A waveguide of width 3 with one bulge

x | 0 | 2 | 6 | 8 | 11 | 13 | 17 | 23 | 29
ceiling | 3 | 4 | 4 | 4 | 0 | −1 | 0 | 1 | −1
floor | 0 | 0 | −1 | −2 | −3 | −2 | −1 | −2 | −4

Two hard walls run straight between these heights, and level beyond them. Bound the eigenvalues λₙ of −∇² below the continuum.

Bounds are rounded outwards (lower ones down, upper ones up), and all levels with the potential V are rounded down. Gaps and percentages come from the printed numbers, and those over 300% keep two significant digits.

The continuum's edge is π²/9 = 1.096623. A cross-section of width w costs at least V = π²/w², so the lowest level of −f″ + Vf is a lower bound. Trial states f(x) times the local transverse ground state instead see W = V + (π²(a² + ab + b²)/3 + (a − b)²/4)/w², where a and b are the floor's and ceiling's slopes. So every level of −f″ + Wf is an upper bound (Born–Huang).

x | w | a, b | Ww²
0 to 2 | 3 to 4 | 0, 1/2 | 13π²/12 + 1/16 = 10.75
2 to 6 | 4 to 5 | −1/4, 0 | 49π²/48 + 1/64 = 10.09
6 to 8 | 5 to 6 | −1/2, 0 | 13π²/12 + 1/16 = 10.75
8 to 11 | 6 to 3 | −1/3, −4/3 | 16π²/9 + 1/4 = 17.80
11 to 13 | 3 to 1 | 1/2, −1/2 | 13π²/12 + 1/4 = 10.94
13 to 17 | 1 | 1/4, 1/4 | 17π²/16 = 10.49
17 to 23 | 1 to 3 | −1/6, 1/6 | 109π²/108 + 1/36 = 9.989
23 to 29 | 3 | −1/3, −1/3 | 10π²/9 = 10.97

At the energy edge − κ², the solution that decays on the left starts with f′/f = κ. By Sturm, a level lies lower exactly if f has a node or ends with f′/f < −κ. In unit steps, integrate with each step's least V at κ = 0.82, and with its largest W at κ = 0.71. The integration carries unrounded values.

to x | w there | least V | f′/f | largest W | f′/f
1 | 7/2 | 0.806 | 0.670 | 1.195 | 0.762
2 | 4 | 0.617 | 0.522 | 0.878 | 0.603
3 | 17/4 | 0.546 | 0.426 | 0.631 | 0.401
4 | 9/2 | 0.487 | 0.344 | 0.559 | 0.261
5 | 19/4 | 0.437 | 0.266 | 0.498 | 0.129
6 | 5 | 0.395 | 0.186 | 0.447 | −0.021
7 | 11/2 | 0.326 | 0.071 | 0.430 | −0.197
8 | 6 | 0.274 | −0.081 | 0.356 | −0.578
9 | 5 | 0.274 | −0.261 | 0.712 | −1.045
10 | 4 | 0.395 | −0.395 | 1.112 | −5.7
11 | 3 | 0.617 | −0.339 | 1.977 | node
12 | 2 | 1.097 | 0.297 | 2.736 | –
13 | 1 | 2.467 | 1.326 | 10.942 | –
14 | 1 | 9.870 | 3.068 | 10.486 | –
15 | 1 | 9.870 | 3.073 | 10.486 | –
16 | 1 | 9.870 | 3.073 | 10.486 | –
17 | 1 | 9.870 | 3.073 | 10.486 | –
18 | 4/3 | 5.552 | 2.272 | 9.989 | –
19 | 5/3 | 3.553 | 1.782 | 5.619 | –
20 | 2 | 2.467 | 1.447 | 3.596 | –
21 | 7/3 | 1.813 | 1.201 | 2.497 | –
22 | 8/3 | 1.388 | 1.010 | 1.835 | –
23 | 3 | 1.097 | 0.854 | 1.405 | –
24 | 3 | 1.097 | 0.826 | 1.218 | –
25 | 3 | 1.097 | 0.821 | 1.218 | –
26 | 3 | 1.097 | 0.820 | 1.218 | –
27 | 3 | 1.097 | 0.820 | 1.218 | –
28 | 3 | 1.097 | 0.820 | 1.218 | –
29 | 3 | 1.097 | 0.820 | 1.218 | –

The first ends above −0.82 with no node, so no level is below 0.4242. The second has a node, so λ₁ ≤ 0.5926. These and finer steps give these levels, where with V only the first is a bound:

step | levels with V | with W
1 | 0.4365, 0.6979, 0.9815 | 0.5871, 0.9259
1/4 | 0.4643, 0.7376, 1.0362 | 0.5518, 0.8661
1/32 | 0.4735, 0.7506, 1.0527 | 0.5425, 0.8509

Cutting off a lead 1.5 widths down with a Robin wall of coefficient κ leaves a tail that costs at least its threshold minus κ². So λₙ is at least the smaller of that and the cut region's n-th level, which finite elements bound by Lehmann–Goerisch. The same functions, with tails that decay at the rate κ, give upper bounds. Binding is the edge minus the upper bound.

n | κ | lower | upper | binding/edge | gap/binding
1 | 0.7492 | 0.535099 | 0.535100 | 51.2% | 0.00018%
2 | 0.5222 | 0.823777 | 0.823779 | 24.9% | 0.00073%
3 | 0.04611 | 1.094493 | 1.094495 | 0.19% | 0.094%

Neumann cuts at x = 0 and 29 leave level 4 at or above 1.236, so exactly three levels lie below the edge. Of the binding energies of the first three, in steps of 1/32, V gives 111%, 127% and 2100%, and W gives 99%, 90% and nothing.